Ising model on the simple cubic lattice, with J₁, J₂, J₃, J₆ and J₇

The infinite simple cubic lattice consists of the integer points (x, y, z), with metric R² = x² + y² + z². Each site has a spin σ = ±1, and H = Σ J σᵢσⱼ, counting each pair once, with couplings labelled by symmetry class.

class | R² | example | pairs per site
1 | 1 | (0,0,0) to (1,0,0) | 3
2 | 2 | (0,0,0) to (1,1,0) | 6
3 | 3 | (0,0,0) to (1,1,1) | 4
6 | 6 | (0,0,0) to (2,1,1) | 12
7 | 8 | (0,0,0) to (2,2,0) | 6

Bound the ground-state energy per site, E₀, for (J₁, J₂, J₃, J₆, J₇) = (−4, 2, 1, 1, −1), (−2, 2, −2, 1, 1), (6, 3, −7, −1, 4) and (−10, 4, 6, −3, 3).

With spatial averages C = ⟨σᵢσⱼ⟩, the energy per site is E = 3J₁C₁ + 6J₂C₂ + 4J₃C₃ + 12J₆C₆ + 6J₇C₇. An inequality that holds in every state of a small cluster can be averaged over all the cluster's symmetry images. That makes it a linear constraint on these moments in any configuration, periodic or not. Below, a, b, c, … are the values on a cluster's sites, in order, and brackets give the classes of their pairs. Each step adds a constraint that the last optimum violates, and minimizes E again. The steps were picked from a wider search, with the final certificate known.

For (−4, 2, 1, 1, −1), E = −12C₁ + 12C₂ + 4C₃ + 12C₆ − 6C₇. Term by term, E ≥ −46 at the moments (C₁, C₂, C₃, C₆, C₇) = (1, −1, −1, −1, 1).
On the right triangle a (0,0,0), b (1,0,0), c (0,1,0) [ab, ac in class 1; bc in 2], ⟨(b+c−a)²⟩ = 3 − 4C₁ + 2C₂ ≥ 1, as the sum is odd, so L₁ = 1 − 2C₁ + C₂ ≥ 0. It was −2 at the last optimum; now linear programming gives E ≥ −34 at (0, −1, −1, −1, 1).
On the equilateral triangle a (1,2,0), b (0,0,1), c (2,1,2) [all pairs in class 6], (a+b+c)² ≥ 1 gives L₂ = 1 + 3C₆ ≥ 0. It was −2; now E ≥ −26 at (0, −1, −1, −1/3, 1).
On (0,0,0), (2,2,0), (1,0,1) [ac in 2; bc in 6; ab in 7], (a−b+c)² ≥ 1 gives L₃ = 1 + C₂ − C₆ − C₇ ≥ 0. It was −2/3; now E ≥ −22 at (1/3, −1/3, −1, −1/3, 1).
The certificate is E + 22 = 6L₁ + 6L₂ + 6L₃ + 4(1 + C₃), in which no term is negative. From above, a search of periodic cells suggests σ = −1 only where z ≡ 0 mod 2 (2-site cell). Per cell 2 of 6, 8 of 12, 8 of 8, 16 of 24 and 0 of 12 pairs are antiparallel, which matches the optimum, so E₀ = −22.
Relative to the ordering energy (a uniformly random configuration’s energy minus this one’s), 22, the gap went 109%, 55%, 18%, 0, and dropping one constraint reopens it to 55% (L₁), 55% (L₂) or 18% (L₃). For general couplings the multipliers are −3J₁/2 on L₁, (J₁ + 4J₂ + 8J₆)/2 on L₂, (3J₁ + 12J₂)/2 on L₃, 4J₃ on (1 + C₃) and (−3J₁ − 12J₂ − 12J₇)/2 on (1 − C₇). Varying J₃ alone, the proof holds for J₃ ≥ 0.

For (−2, 2, −2, 1, 1), E = −6C₁ + 12C₂ − 8C₃ + 12C₆ + 6C₇. With L₁ to L₃, E ≥ −30 at (0, −1, 1, −1/3, −1).
On (0,0,0), (2,2,0), (1,1,1) [ac, bc in 3; ab in 7], (a+b−c)² ≥ 1 gives L₄ = 1 − 2C₃ + C₇ ≥ 0. It was −2; now E ≥ −22 at (0, −1, 0, −1/3, −1).
On (1,0,0), (0,1,0), (0,0,1) [all pairs in class 2], (a+b+c)² ≥ 1 gives L₅ = 1 + 3C₂ ≥ 0. It was −2; now E ≥ −16 at (1/3, −1/3, 0, −1/3, −1).
On (2,0,0), (0,2,0), (0,0,2) [all pairs in class 7], (a+b+c)² ≥ 1 gives L₆ = 1 + 3C₇ ≥ 0. It was −2; now E ≥ −44/3 at (1/3, −1/3, 1/3, −1/3, −1/3).
On a (0,0,0), b (1,1,0), c (2,1,0), d (1,2,0), e (1,0,1), f (2,0,1), g (0,1,1), k (1,1,1), l (0,2,1), m (1,0,2), o (0,1,2) [bc, bd, bk, ef, ek, em, gk, gl, go in 1; ab, ae, ag, be, bg, cd, cf, ck, dk, dl, eg, fk, fm, kl, km, ko, lo, mo in 2; ak, bf, bl, ce, dg, eo, gm in 3; ac, ad, af, al, am, ao, bm, bo, cg, de, el, fg in a further class 5, with R² = 5; cl, cm, df, do, fo, lm in 6; co, dm, fl in 7], ⟨(a−b+2c+2d−e+2f−g+k+2l+2m+2o)²⟩ = 29 − 30C₁ + 72C₂ − 22C₃ + 48C₆ + 24C₇ ≥ 1, so L₇ = 14 − 15C₁ + 36C₂ − 11C₃ + 24C₆ + 12C₇ ≥ 0. It was −56/3; now E ≥ −168/19 at (29/57, 1/57, 1, −1/3, 1).
On the sites of L₇, ⟨(a−b+c+d−e+f−g−k+l+m+o)²⟩ = 11 − 6C₁ − 14C₃ + 12C₆ + 6C₇ ≥ 1, so L₈ = 5 − 3C₁ − 7C₃ + 6C₆ + 3C₇ ≥ 0. It was −48/19; now E ≥ −8 at (−1/9, 0, 1/3, −1/3, −1/3).
The certificate is E + 8 = (2/3)L₂ + L₄ + (1/3)L₇ + (1/3)L₈. Take σ = −1 only where y + z ≡ 0 mod 2 (2-site cell). Per cell 4 of 6, 8 of 12, 0 of 8, 16 of 24 and 0 of 12 pairs are antiparallel, and the moments are (−1/3, −1/3, 1, −1/3, 1), so E₀ = −8.
Relative to the ordering energy, 8, the gap went 275%, 175%, 100%, 83%, 11%, 0, and dropping one constraint reopens it to 12% (L₂), 9.5% (L₄), 64% (L₇) or 11% (L₈). The simpler choice of σ = +1 everywhere has moments (1, 1, 1, 1, 1), so the certificate's nonzero terms are L₂ = 4, L₇ = 60 and L₈ = 4, and it lies (2/3)·4 + (1/3)·60 + (1/3)·4 = 24 above the lower bound.

For (6, 3, −7, −1, 4), E = 18C₁ + 18C₂ − 28C₃ − 12C₆ + 24C₇. With L₁ to L₈, E ≥ −160/3 at (−1, −1/3, 1/3, 1, −1/3).
On a (−1,−1,−1), b (0,0,0), c (1,0,0), d (0,1,0), e (0,0,1) [bc, bd, be in 1; cd, ce, de in 2; ab in 3; ac, ad, ae in 6], ⟨(b+c+d+e−a)²⟩ = 5 + 6C₁ + 6C₂ − 2C₃ − 6C₆ ≥ 1, so L₉ = 2 + 3C₁ + 3C₂ − C₃ − 3C₆ ≥ 0. It was −16/3; now E ≥ −88/3 at (−1, 1/9, 1/3, −1/3, −1/3).
On the centred tetrahedron a (0,0,0), b (2,2,0), c (1,1,1), d (2,0,2), e (0,2,2) [ac, bc, cd, ce in 3; ab, ad, ae, bd, be, de in 7], ⟨(a+b−c+d+e)²⟩ = 5 − 8C₃ + 12C₇ ≥ 1, so L₁₀ = 1 − 2C₃ + 3C₇ ≥ 0. It was −2/3; now E ≥ −25 at (−1, 1/6, 1/2, −1/3, 0).
On a (0,0,0), b (1,1,0), c (2,2,0), d (1,1,1), e (2,0,2), f (0,2,2), add these lines, whose means follow the arrows:
  2bd → 2C₁
  −(ab + bc) → −2C₂
  −2(ad + cd + de + df) → −8C₃
  −(be + bf) → −2C₆
  ac + ae + af + ce + cf + ef → 6C₇
Over 2⁶ states the least sum is −4, so L₁₁ = 2 + C₁ − C₂ − 4C₃ − C₆ + 3C₇ ≥ 0. It was −5/6, but (−7/12, −1/4, 1/2, −1/3, 0) still reaches −25.
On a (0,0,0), b (2,0,0), c (0,2,0), d (1,1,1), e (0,0,2) [ad, bd, cd, de in 3; ab, ac, ae in a further class 4, with R² = 4; bc, be, ce in 7], ⟨(b+c+e−a−d)²⟩ = 5 − 4C₃ + 6C₇ − 6C₄ ≥ 1, so 2 − 2C₃ + 3C₇ − 3C₄ ≥ 0. On the centred octahedron a (0,0,−1), b (0,−1,0), c (−1,0,0), d (0,0,0), e (1,0,0), f (0,1,0), g (0,0,1) [ad, bd, cd, de, df, dg in 1; ab, ac, ae, af, bc, be, bg, cf, cg, ef, eg, fg in 2; ag, bf, ce in 4], ⟨(a+b+c+d+e+f+g)²⟩ = 7 + 12C₁ + 24C₂ + 6C₄ ≥ 1, so 1 + 2C₁ + 4C₂ + C₄ ≥ 0. Adding these two with weights 1 and 3 cancels C₄ and leaves L₁₂ = 5 + 6C₁ + 12C₂ − 2C₃ + 3C₇ ≥ 0. It was −5/2; now E ≥ −45/2 at (−1/6, −1/4, 1/2, 1/12, 0).
The certificate is E + 45/2 = (9/4)L₄ + 3L₉ + (13/4)L₁₀ + 3L₁₁ + L₁₂. Take σ = −1 only at (0,0,0), (2,0,0), (0,1,0), (2,1,0), (3,1,0), (0,1,1), (0,0,3), (0,1,3), with periods (1,1,1), (1,−1,1), (4,0,−4) (16-site cell). Per cell 28 of 48, 60 of 96, 16 of 64, 88 of 192 and 48 of 96 pairs are antiparallel, which matches the optimum, so E₀ = −45/2.
Relative to the ordering energy, 45/2, the gap went 137%, 30%, 11%, 11%, 0, and dropping one constraint reopens it to 1.2% (L₄), 24% (L₉), 6.7% (L₁₀), 11% (L₁₁) or 11% (L₁₂). As C₁ = −1/6 − (5/4)L₄ − (1/3)L₉ − (3/4)L₁₀ + L₁₁ + (1/6)L₁₂, any configuration within ε of E₀ has −1/6 − (5/9)ε ≤ C₁ ≤ −1/6 + (1/3)ε.

For (−10, 4, 6, −3, 3), E = −30C₁ + 24C₂ + 24C₃ − 36C₆ + 18C₇. With L₁ to L₁₂, E ≥ −84 at (1/3, −1/3, −1, 1, −1/3).
On the sites of L₉, ⟨(c+d+e−a−b)²⟩ = 5 − 6C₁ + 6C₂ + 2C₃ − 6C₆ ≥ 1, so L₁₃ = 2 − 3C₁ + 3C₂ + C₃ − 3C₆ ≥ 0. It was −4; now E ≥ −52 at (1/3, 1, −1, 1, −1/3).
On the sites of L₁₀, ⟨(a+b+c+d+e)²⟩ = 5 + 8C₃ + 12C₇ ≥ 1, so L₁₄ = 1 + 2C₃ + 3C₇ ≥ 0. It was −2; now E ≥ −40 at (1/3, 1, −1, 1, 1/3).
On a (0,0,0), b (2,2,0), c (0,1,1), d (1,1,1), e (1,2,1), f (2,0,2), g (1,1,2), add:
  −(cd + de + dg) → −3C₁
  ce + cg + eg − (ac + be + fg) → 0, in class 2
  ad + bd + df → 3C₃
  −(ae + ag + bc + bg + cf + ef) → −6C₆
  ab + af + bf → 3C₇
Over 2⁷ states the least sum is −3, so L₁₅ = 1 − C₁ + C₃ − 2C₆ + C₇ ≥ 0. It was −2; now E ≥ −28 at (5/9, 1/9, −1, −1/9, 1/3).
On a (2,0,0), b (1,1,0), c (0,2,0), d (1,0,1), e (0,1,1), f (1,1,1), g (0,0,2), k (2,2,2), add:
  −2(bf + df + ef) → −6C₁
  bd + be + de − (ab + ad + bc + ce + dg + eg) → −3C₂
  2(af + cf + fg + fk) → 8C₃
  −(ae + bg + bk + cd + dk + ek) → −6C₆
  ac + ag + ak + cg + ck + gk → 6C₇
Over 2⁸ states the least sum is −5, so L₁₆ = 5 − 6C₁ − 3C₂ + 8C₃ − 6C₆ + 6C₇ ≥ 0. It was −4, but (−1/3, −1/3, −1, 1/3, 1/3) still reaches −28.
On a (0,0,0), b (2,0,0), c (1,1,0), d (0,2,0), e (1,0,1), f (1,1,1), g (2,1,1), k (1,2,1), l (0,0,2), m (1,1,2), o (2,2,2), add:
  −(cf + ef) − 3(fk + fm) − 4fg → −12C₁
  2(gk + gm + km + ko + mo) + bc + be + cd + el − 2bg → 12C₂
  7(df + fl) + 6bf + 4(af + fo) → 28C₃
  −2(ag + ak + am + cl + co + de + dg + eo + gl) − 3(bk + bm + dm + kl) → −30C₆
  3(bd + bl) + 2(dl + do + lo) → 12C₇
  2(ab + ad + al) − 3(cm + ek) → 0, in class 4
Over 2¹¹ states the least sum is −22, so L₁₇ = 11 − 6C₁ + 6C₂ + 14C₃ − 15C₆ + 6C₇ ≥ 0. It was −6; now E ≥ −134/5 at (2/15, −1/5, −2/5, 1/5, −1/15).
The certificate is E + 134/5 = (39/5)L₁₃ + (19/5)L₁₄ + (21/5)L₁₅ + (1/5)L₁₆ + (1/5)L₁₇. Take σ = −1 only where 2y − z ≡ 0, 2 mod 5 (5-site cell). Per cell 6 of 15, 18 of 30, 12 of 20, 24 of 60 and 18 of 30 pairs are antiparallel, and the moments are (1/5, −1/5, −1/5, 1/5, −1/5), so −134/5 ≤ E₀ ≤ −132/5. The gap, (1/5)·(2/5) + (1/5)·(8/5) = 2/5, comes from L₁₆ = 2/5 and L₁₇ = 8/5. The search did not close it.
Relative to the ordering energy, 132/5, the gap went 218%, 97%, 52%, 6.1%, 6.1%, 1.5%, and dropping one constraint widens it to 21% (L₁₃), 11% (L₁₄), 8.6% (L₁₅), 3.5% (L₁₆) or 6.1% (L₁₇). The simpler choice of σ = −1 only where 2y + z ≡ 0, 1 mod 4 (4-site cell) has moments (0, −1/3, 0, 1/3, −1/3), so the certificate's nonzero terms are L₁₆ = 2 and L₁₇ = 2, and it lies (1/5)·2 + (1/5)·2 = 4/5 above the lower bound.

The searches whose results were kept took 0.7 s, with candidate clusters and inequalities already listed.